Free energy of the repulsive lattice gas on the bilayer Lieb lattice

The infinite bilayer Lieb lattice has sites A to F in each cell (x,y). The bonds are A–B, A–C, A–C(−1,0), A–E, A–E(0,−1), B–D, B–D(−1,0), B–F, B–F(0,−1), C–D, E–F and their translates, where a bare letter means cell 0. Each site holds n = 0 or 1 particles. The Boltzmann weight has a factor (1/5)^(nᵢnⱼ) for each bond and 8^nᵢ for each site. Z sums these weights on a box of N sites with free boundaries. Bound p = lim (ln Z)/N, which is −βf per site.

Bounds are rounded outwards (lower ones down, upper ones up). Gaps and percentages come from the printed numbers.

Give the states 0, 1 independent probabilities (10/11, 1/11) on A and B; (1/3, 2/3) on C, D, E and F. By Gibbs–Bogoliubov, p is at least any state's entropy plus its mean log weight, here 0.52589 + 0.23033 ln(1/5) + (47/99) ln 8, so p ≥ 1.1423.

Order the sites by y, then x, then letter, and write the weight as a product of one factor W per site, which depends on that site and on a few earlier ones, its shield. Summing over the last site turns its W into a number R(shield), and so on backwards, so each site multiplies Z by between min R and max R. Moving a positive factor from some sites in one W to their translates in another leaves p unchanged, and can make R more even. Each site is numbered 0, and its shield 1, 2, … is the first k of its list, but always includes those before the semicolon, with which it interacts.
A: C(−1,0), E(0,−1); D(−1,0), F(0,−1), E(1,−1), F(1,−1), E(−1,0), E(2,−1), F(−1,0)
B: A, D(−1,0), F(0,−1); F(1,−1), E(1,−1), F(−1,0), F(2,−1), E(−1,0), E(2,−1)
C: A; E(1,−1), B, F(1,−1), E(2,−1), F(2,−1), E(3,−1), F(3,−1), E(−1,0)
D: C, B; F(1,−1), E(1,−1), F(2,−1), E(2,−1), F(3,−1), E(3,−1), A
E: A; B, E(−1,0), F(−1,0), E(−2,0), C, E(1,−1), F(−2,0), D
F: E, B; F(−1,0), E(−1,0), F(−2,0), D, F(1,−1), E(−2,0), C

With nothing moved, only the sites that interact with site 0 matter.
A: W = (1/5)^(n₀n₁ + n₀n₂) · 8^n₀, so R(00) = 1 + 8 = 9, R(01) = R(10) = 1 + 8/5 = 13/5, R(11) = 1 + 8/25 = 33/25.
B: W = (1/5)^(n₀n₁ + n₀n₂ + n₀n₃) · 8^n₀, so R(000) = 1 + 8 = 9, R(001) = R(010) = R(100) = 1 + 8/5 = 13/5, R(011) = R(101) = R(110) = 1 + 8/25 = 33/25, R(111) = 1 + 8/125 = 133/125.
C: W = (1/5)^(n₀n₁) · 8^n₀, so R(0) = 1 + 8 = 9, R(1) = 1 + 8/5 = 13/5.
D: W = (1/5)^(n₀n₁ + n₀n₂) · 8^n₀, so R(00) = 1 + 8 = 9, R(01) = R(10) = 1 + 8/5 = 13/5, R(11) = 1 + 8/25 = 33/25.
E: W = (1/5)^(n₀n₁) · 8^n₀, so R(0) = 1 + 8 = 9, R(1) = 1 + 8/5 = 13/5.
F: W = (1/5)^(n₀n₁ + n₀n₂) · 8^n₀, so R(00) = 1 + 8 = 9, R(01) = R(10) = 1 + 8/5 = 13/5, R(11) = 1 + 8/25 = 33/25.
Hence 33/25 × 133/125 × 13/5 × 33/25 × 13/5 × 33/25 ≤ e^(6p) ≤ 9 × 9 × 9 × 9 × 9 × 9, and 0.467 ≤ p ≤ 2.198.

At k = 1, move factors from 1 of A to 0 of C; 2 of A to 0 of E; 1 of B to 0 of A; 2 of B to 0 of D; 1 of C to 0 of A; 2 of D to 0 of B; 1 of D to 0 of C; 1 of E to 0 of A; 2 of F to 0 of B and 1 of F to 0 of E.
A: W = (1/5)^(n₀n₁ + n₀n₂) · 8^n₀ · (4/3)^(n₁ + n₂) · (4/7)^n₀ · (3/7)^(2n₀), so R(00) = 1 + 0.840 = 1.840, R(01) = R(10) = 1.333 + 0.224 = 1.557, R(11) = 1.77778 + 0.05971 ≈ 1.837.
B: W = (1/5)^(n₀n₁ + n₀n₂ + n₀n₃) · 8^n₀ · (7/4)^n₁ · (6/5)^n₂ · (2/5)^(2n₀), so R(000) = 1 + 1.280 = 2.280, R(001) = 1 + 0.256 = 1.256, R(010) = 1.507, R(011) = 1.261, R(100) = 2.198, R(101) = 1.840, R(110) = 2.208, R(111) = 2.122.
C: W = (1/5)^(n₀n₁) · 8^n₀ · (3/4)^n₀ · (7/3)^n₁ · (2/5)^n₀, so R(0) = 1 + 12/5 = 17/5, R(1) = 7/3 + 28/25 = 259/75.
D: W = (1/5)^(n₀n₁ + n₀n₂) · 8^n₀ · (5/6)^n₀ · (5/2)^(n₁ + n₂), so R(00) = 1 + 20/3 = 23/3, R(01) = R(10) = 5/2 + 10/3 = 35/6, R(11) = 25/4 + 5/3 = 95/12.
E: W = (1/5)^(n₀n₁) · 8^n₀ · (3/4)^n₀ · (7/3)^n₁ · (2/5)^n₀, so R(0) = 1 + 12/5 = 17/5, R(1) = 7/3 + 28/25 = 259/75.
F: W = (1/5)^(n₀n₁ + n₀n₂) · 8^n₀ · (5/2)^(n₁ + n₂), so R(00) = 1 + 8 = 9, R(01) = R(10) = 5/2 + 4 = 13/2, R(11) = 25/4 + 2 = 33/4.
Hence, rounding outwards, 1.557 × 1.256 × 17/5 × 35/6 × 17/5 × 13/2 ≤ e^(6p) ≤ 1.840 × 2.280 × 259/75 × 95/12 × 259/75 × 9, and 1.125 ≤ p ≤ 1.364.

Next, arbitrary moved factors are optimized for each side separately, the lower one by a local search. The upper bound is then the Markov entropy decomposition, which replaces the entropy per site by that of a site given its shield. Gaps are relative to Δ = p − 0.9952, the gain over uniformly random states, which is 0.231 at the midpoint of the best bounds.
k | shield states | p ≥ | p ≤ | gap/Δ | time
1 | 24 | 1.180 | 1.295 | 50% | 0.2 s
2 | 28 | 1.198 | 1.269 | 31% | 0.3 s
3 | 48 | 1.204 | 1.247 | 19% | 0.3 s
4 | 96 | 1.217 | 1.237 | 8.7% | 0.2 s
5 | 192 | 1.220 | 1.233 | 5.6% | 0.3 s
6 | 384 | 1.2235 | 1.2299 | 2.8% | 0.5 s
7 | 768 | 1.2241 | 1.2290 | 2.1% | 1 s
8 | 1,536 | 1.2247 | 1.2284 | 1.6% | 4 s
9 | 3,072 | 1.2252 | 1.2278 | 1.1% | 18 s

The Bethe approximation, 1.2202, lies 2.2% of Δ below the best lower bound. At k = 6, the upper bound is 2.198 with nothing moved, 1.2945 with one-site factors, 1.2337 with pairs, 1.2302 with triples and 1.2299 with four-site factors, as with all factors.

The local distribution that attains the k = 9 upper bound has, uncertified, ⟨nᵢnⱼ⟩ = 0.087 and ⟨nᵢ⟩ = 0.465, against 0.126 and 0.475 in the product state. With the weight 8^(nᵢ) changed to w^(nᵢ), w = 20/3 gives p ≤ 1.1445 and w = 48/5 gives p ≤ 1.3140. As p is convex in ln w, with slope ⟨nᵢ⟩, chords to p ≥ 1.2252 prove 0.442 ≤ ⟨nᵢ⟩ ≤ 0.488, averaged over sites.